Casimir bounds for Cr₉Fe₂ as an 11-site fragment of the triangular lattice

Sites 1, 2, 3, 4, 6, 8, 9, 10, 11 are Cr³⁺ (s = 3/2); sites 5, 7 are Fe³⁺ (s = 5/2). H = Σ J Sᵢ·Sⱼ over 16 bonds (model values, cm⁻¹):
J = 20 on 1–2, 1–4, 2–3, 2–4, 5–6, 6–7, 8–10, 8–11, 9–10, 10–11
J = 12 on 2–5, 3–5, 4–5, 7–8, 7–9, 7–10
Bound E₀, the lowest of its 9,437,184 energies, by splitting H into solvable pieces.

Bounds are rounded outwards (lower ones down, upper ones up). Gaps, the slack and its shares come from the printed numbers.

If H is a sum of pieces, E₀ is at least the sum of their lowest eigenvalues. S(A) sums the spins on the sites A, so S(A)² = Σ s(s+1) + 2Σ Sᵢ·Sⱼ. Two such spins of sizes a and b, coupled to c (written a ⊗ b → c), have S(A)·S(B) = [c(c+1) − a(a+1) − b(b+1)]/2. Images are under (1 11)(2 10)(3 9)(4 8)(5 7).

Minimizing each bond, E₀ ≥ −8×20×(3/2)×(3/2 + 1) − 6×12×(3/2)×(5/2 + 1) − 2×20×(3/2)×(5/2 + 1) = −1188. That would need S₂·S(1,3,4,5) = −3×3.75 − 5.25 = −16.5, below its minimum −12.

A star is a site with some of its neighbours. A linear program shares the couplings among stars:
  10 S₂·S(1,3,4,5) ≥ −10×(3/2)×(7 + 1) = −120; likewise S₁₀·S(7,8,9,11)
  2 S₅·S(2,3,4,6) ≥ −2×(5/2)×(6 + 1) = −35; likewise S₇·S(6,8,9,10)
  10 S₄·S(1,2,5) ≥ −10×(3/2)×(11/2 + 1) = −97.5; likewise S₈·S(7,10,11)
  10 S₁·S(2,4) ≥ −10×(3/2)×(3 + 1) = −60; likewise S₁₁·S(8,10)
  10 S₃·S(2,5) ≥ −10×(3/2)×(4 + 1) = −75; likewise S₉·S(7,10)
  18 S₆·S(5,7) ≥ −18×(3/2)×(5 + 1) = −162
Pairs in several pieces get their full J: 2×10 = 20 on 1–2, 1–4, 2–3, 2–4; 10 + 2 = 12 on 2–5, 3–5, 4–5; 18 + 2 = 20 on 5–6 (and pairs equivalent by symmetry). So E₀ ≥ −2×120 − 2×35 − 2×97.5 − 2×60 − 2×75 − 162 = −937. No weights do better: ⟨Sᵢ·Sⱼ⟩ = −2.25 on 1–2, 2–4, 8–10, 10–11; −3.75 on 1–4, 4–5, 7–8, 8–11; −2.875 on 2–3, 9–10; −4.625 on 2–5, 3–5, 7–9, 7–10; −4.5 on 5–6, 6–7 obeys all such inequalities at this energy. But it makes S(2,3,5)² = 16.25 + 2×(−2.875 − 2×4.625) = −8, below its minimum 0.75.

Adding triangles:
  10 S(1,2,4)² ≥ 10×(1/2)×(3/2) = 7.5; likewise S(8,10,11)²
  6 S(2,3,5)² ≥ 6×(1/2)×(3/2) = 4.5; likewise S(7,9,10)²
  20 S₆·S(5,7) ≥ −20×(3/2)×(5 + 1) = −180
  8 S₂·S₃ ≥ −8×(3/2)×(3/2 + 1) = −30; likewise S₉·S₁₀
  12 S₄·S₅ ≥ −12×(3/2)×(5/2 + 1) = −63; likewise S₇·S₈
Pairs in several pieces get their full J: 12 + 8 = 20 on 2–3 (and pairs equivalent by symmetry). Subtract the squares' s(s+1) terms, 84×3.75 + 12×8.75 = 420. So E₀ ≥ 2×7.5 + 2×4.5 − 180 − 2×30 − 2×63 − 420 = −762. Bicliques such as S(1,5)·S(2,4) gain nothing.

S(A)², S(B)² and S(A)·S(B) commute, so mixed pieces are solvable too, bonded or not:
  12 S₄·S(1,2,5) + 2 S(1,2,5)² is least at 3/2 ⊗ 9/2 → 3: 12×(−8.25) + 2×24.75 = −49.5 [2 images]
  4 S(1,2,4)² ≥ 4×(1/2)×(3/2) = 3; likewise S(8,10,11)²
  1.4 S₃·S(2,5) + 0.35 S(2,5)² is least at 3/2 ⊗ 3 → 3/2: 1.4×(−6) + 0.35×12 = −4.2 [2 images]
  −3.3 S₅·S(1,2) + 4 S(1,2)² is least at 5/2 ⊗ 1 → 7/2: −3.3×2.5 + 4×2 = −0.25 [2 images]
  10.6 S₅·S(2,3) + 9.3 S(2,3)² is least at 5/2 ⊗ 1 → 3/2: 10.6×(−3.5) + 9.3×2 = −18.5 [2 images]
  20 S₆·S(5,7) ≥ −20×(3/2)×(5 + 1) = −180
  −0.7 S₁·S₅ ≥ −0.7×(3/2)×(5/2) = −2.625; likewise S₇·S₁₁
Pairs in several pieces get their full J: 2×8 + 4 = 20 on 1–2; 12 + 8 = 20 on 1–4, 2–4; 4 − 0.7 − 3.3 = 0 on 1–5; 18.6 + 1.4 = 20 on 2–3; 10.6 + 4 + 0.7 − 3.3 = 12 on 2–5; 10.6 + 1.4 = 12 on 3–5 (and pairs equivalent by symmetry). Subtract the squares' s(s+1) terms, 85.9×3.75 + 4.7×8.75 = 363.25. So E₀ ≥ −2×49.5 + 2×3 − 2×4.2 − 2×0.25 − 2×18.5 − 180 − 2×2.625 − 363.25 = −687.4.

Any state's mean energy bounds E₀ from above. A collinear state with 2, 4, 6, 8, 9 down frustrates 2–4, 3–5, 7–10, 10–11 and gives −2×75 − 10×45 + 4×45 = −420. In a coupled state Sᵢ acts as gᵢS(A) (projection theorem), with g = 1 at first. Joining A to B adds the energy K times the product S(A)·S(B), where K = Σ J gᵢgⱼ over the bonds between them:
  Align S(1,5) to 4: g = 3/8 for s = 3/2 and 5/8 for s = 5/2.
  Align S(3,4) to 3: g = 1/2.
  Align S(8,9) to 3: g = 1/2.
  S₁₀ with S₁₁, 3/2 ⊗ 3/2 → 1: product (2 − 3.75 − 3.75)/2 = −2.75, K = 20, energy −55; g scales by 1/2 and 1/2.
  S₂ with S(3,4), 3/2 ⊗ 3 → 5/2: product (8.75 − 3.75 − 12)/2 = −3.5, K = 2×20×(1/2) = 20, energy −70; g scales by (3.75 − 3.5)/8.75 = 1/35 and 34/35.
  S(1,5) with S(2,3,4), 4 ⊗ 5/2 → 3/2: product (3.75 − 20 − 8.75)/2 = −12.5, K = 20×(1/35)×(3/8) + 20×(3/8)×(17/35) + 12×(1/35)×(5/8) + 2×12×(17/35)×(5/8) = 159/14, energy −3975/28; g scales by (20 − 12.5)/3.75 = 2 and −1.
  S(1…5) with S₇, 3/2 ⊗ 5/2 → 4: product (20 − 3.75 − 8.75)/2 = 3.75, K = 0, energy 0; g scales by (3.75 + 3.75)/20 = 3/8 and 5/8.
  S(1…5,7) with S₆, 4 ⊗ 3/2 → 5/2: product (8.75 − 20 − 3.75)/2 = −7.5, K = 20×(15/32) + 20×(5/8) = 21.875, energy −164.0625; g scales by (20 − 7.5)/8.75 = 10/7 and −3/7.
  S(1…7) with S(10,11), 5/2 ⊗ 1 → 7/2: product (15.75 − 8.75 − 2)/2 = 2.5, K = 12×(1/2)×(25/28) = 75/14, energy 375/28; g scales by (8.75 + 2.5)/15.75 = 5/7 and 2/7.
  S(1…7,10,11) with S(8,9), 7/2 ⊗ 3 → 1/2: product (0.75 − 15.75 − 12)/2 = −13.5, K = 2×12×(1/2)×(125/196) + 3×20×(1/7)×(1/2) = 585/49, energy −15795/98.
So E₀ ≤ −55 − 70 − 3975/28 − 164.0625 + 375/28 − 15795/98 < −578.80, with S = 1/2.

method | certified E₀ | relative gap to −627.39
16 bonds | ≥ −1188.00 | 89%
+ 57 stars | ≥ −937.00 | 49%
+ 6 triangles | ≥ −762.00 | 21%
+ 4 bicliques | ≥ −762.00 | 21%
13 pieces as above | ≥ −687.40 | 9.6%
best mixed pieces found on pairs, ≤ 6 connected sites, stars or bicliques (0.3 s) | ≥ −685.37 | 9.2%
SDP, ⟨O†O⟩ ≥ 0 for O linear in the spins (30 moments, <0.1 s) | ≥ −787.28 | 25%
SDP, O quadratic (820 moments, 0.7 s) | ≥ −637.81 | 1.7%
collinear | ≤ −420.00 | 33%
coupled | ≤ −578.80 | 7.7%
matrix-product state (80 multiplets kept, S = 3/2, 1 s) | ≤ −627.39 | 0

Uncertified ⟨Sᵢ·Sⱼ⟩, averaged over images, in the matrix-product state (coupled state in brackets): −1.86 (−1.44) on 1–2, −2.17 (−1.62) on 1–4, −2.42 (−1.36) on 2–3, −0.50 (−1.36) on 2–4, −0.05 (0.45) on 2–5, −3.01 (−4.05) on 3–5, −4.22 (−4.05) on 4–5, −4.36 (−4.10) on 5–6. The last split's slack, −627.39 + 687.4 = 60.01, divides among its pieces by how far their means in that state (from unrounded correlations) exceed their minima:
piece | mean | minimum | share with images
10.6 S₅·S(2,3) + 9.3 S(2,3)² | −7.7 | −18.5 | 36%
−3.3 S₅·S(1,2) + 4 S(1,2)² | 6.1 | −0.25 | 21%
4 S(1,2,4)² | 8.7 | 3 | 19%
12 S₄·S(1,2,5) + 2 S(1,2,5)² | −46.7 | −49.5 | 9%
20 S₆·S(5,7) | −174.6 | −180 | 9%
1.4 S₃·S(2,5) + 0.35 S(2,5)² | −3.27 | −4.2 | 3%
−0.7 S₁·S₅ | −1.94 | −2.625 | 2%
Rounding makes the shares total 99%.